Closed-walk bounds for the Γ-matrix Kitaev model on the trellis lattice, K = (1, 1, 1)

Spins 3/2, each with five anticommuting Hermitian matrices Γ that square to 1, sit on the infinite trellis lattice (3³.4²). Its 2D cell has two sites (A1, A2), and A1(1,0) is A1 shifted by (1,0) cells. Each cell's five bonds form three symmetry classes:
class 1, K₁ = 1: A1–A1(1,0), A2–A2(1,0) (making chains)
class 2, K₂ = 1: A1–A2, A1–A2(1,0) (making chains)
class 3, K₃ = 1: A1–A2(0,1) (making dimers)
A site uses a different Γ for each of its bonds in H = Σ K ΓᵢΓⱼ. Bound the ground-state energy per site, e, without assuming a flux sector.

Bounds are rounded outwards (lower ones down, upper ones up), and any percentage after “over” down. Gaps come from the printed bounds.

Kitaev's mapping turns H into free Majorana fermions with conserved bond signs uᵢⱼ = −uⱼᵢ = ±1. For the best signs, e = −⟨|ε|⟩/2, averaged over the eigenvalues ε of Mᵢⱼ = iKuᵢⱼ. Row sums show |ε| ≤ 5. The moments μₙ = ⟨εⁿ⟩ count closed walks, and odd loops cancel against their reverses. Let w₁, w₂, w₃, w₄, w₅, w₆ be the mean product of iu around these loops, from −1 (π flux) to 1:
w₁: A1–A2–A2(1,0)–A1(1,0), two squares a cell
w₂: A1–A1(1,0)–A2(1,1)–A2(0,1), one square a cell
w₃: A1–A2–A2(1,0)–A1(1,0)–A2(1,1)–A2(0,1), four hexagons a cell
w₄: A1–A2–A2(1,0)–A2(2,0)–A1(2,0)–A1(1,0), two hexagons a cell
w₅: A1–A1(1,0)–A1(2,0)–A2(2,1)–A2(1,1)–A2(0,1), one hexagon a cell
w₆: A1–A2(1,0)–A1(1,0)–A2(1,1)–A1(0,1)–A2(0,1), one hexagon a cell
With ΣK² = 5 at A1,
  μ₂ = 5
  μ₄ = 45 + 8w₁ + 4w₂
  μ₆ = 479 + 180w₁ + 96w₂ + 24w₃ + 12w₄ + 6w₅ + 6w₆
  μ₈ = 5545 + 3168w₁ + 1776w₂ + 768w₃ + 368w₄ + 200w₅ + 176w₆ + 560v
where −1 ≤ v ≤ 1 averages the 58 further loops a cell that 8 steps can trace.

Cauchy–Schwarz gives e ≥ −√μ₂/2 ≥ −1.1181. An even polynomial that touches t = |ε| from above at 2 and 3 uses more:
  1116 + 583t² − 32t⁴ + t⁶ − 1500t = (t − 2)²(t − 3)²(31 + 10t + t²) ≥ 0.
Averaging gives 1500⟨|ε|⟩ ≤ 3070 − 76w₁ − 32w₂ + 24w₃ + 12w₄ + 6w₅ + 6w₆, which is at most 3226, at w₁ = −1, w₂ = −1, w₃ = 1, w₄ = 1, w₅ = 1 and w₆ = 1. So e ≥ −1613/1500 > −1.0754.

For a trial sector, take u = 1 along each bond as listed, but −1 on A1–A1(1,0) and A1–A2, repeated in every cell. Then w₁ = −1, w₂ = −1, w₃ = 1, w₄ = 1, w₅ = 1 and w₆ = 1, and this sector has μ₄ = 33 and μ₆ = 251. Hölder's inequality gives e ≤ −√(μ₂³/μ₄)/2 ≤ −0.9731, and polynomials under |ε| of degree 8 and 60 give −1.0453 and −1.0665. An uncertified band sum is −1.0666.

Any even polynomial above |ε| on [0, 5] bounds e from below once every loop is given its worst flux. A linear program picks one of each degree, and Sturm's theorem checks it. The last two columns describe the uncertified optimum, and like the gap they use the loop relations.
degree | loop types | e ≥ | with loop relations | relative gap to −1.0665 | touches at t | w₁, w₂, w₃, w₄
2 | 0 | −1.1181 | −1.1181 | 4.8% | 2.2 | –
4 | 2 | −1.1004 | −1.1004 | 3.2% | 2.1, 5.0 | −1, −1
6 | 6 | −1.0721 | −1.0721 | 0.53% | 1.6, 2.9 | −1, −1, 1, 1
8 | 27 | −1.0721 | −1.0709 | 0.41% | 1.5, 2.8, 5.0 | −1, −1, 1, 1
10 | 150 | −1.0721 | −1.0677 | 0.11% | 1.3, 2.4, 3.1 | −0.99, −0.99, 1, 1
The 5926 loop relations at degree 10 are among the linear inequalities that follow when two loops' signs fix that of a third.

The best lower bound is the table's entry for degree 10 with loop relations, from a separate polynomial that isn't printed. So −1.0677 ≤ e ≤ −1.0665. At degree 10 with the loop relations, w₁ ≥ −0.95 would force e ≥ −1.0660, so over 97% of those squares have π flux; and w₂ ≥ −0.94 would force e ≥ −1.0664, so over 97% of those squares have π flux; and w₃ ≤ 0.95 would force e ≥ −1.0664, so over 97% of those hexagons have zero flux. Only w₁, w₂ and w₃ were tested in this way.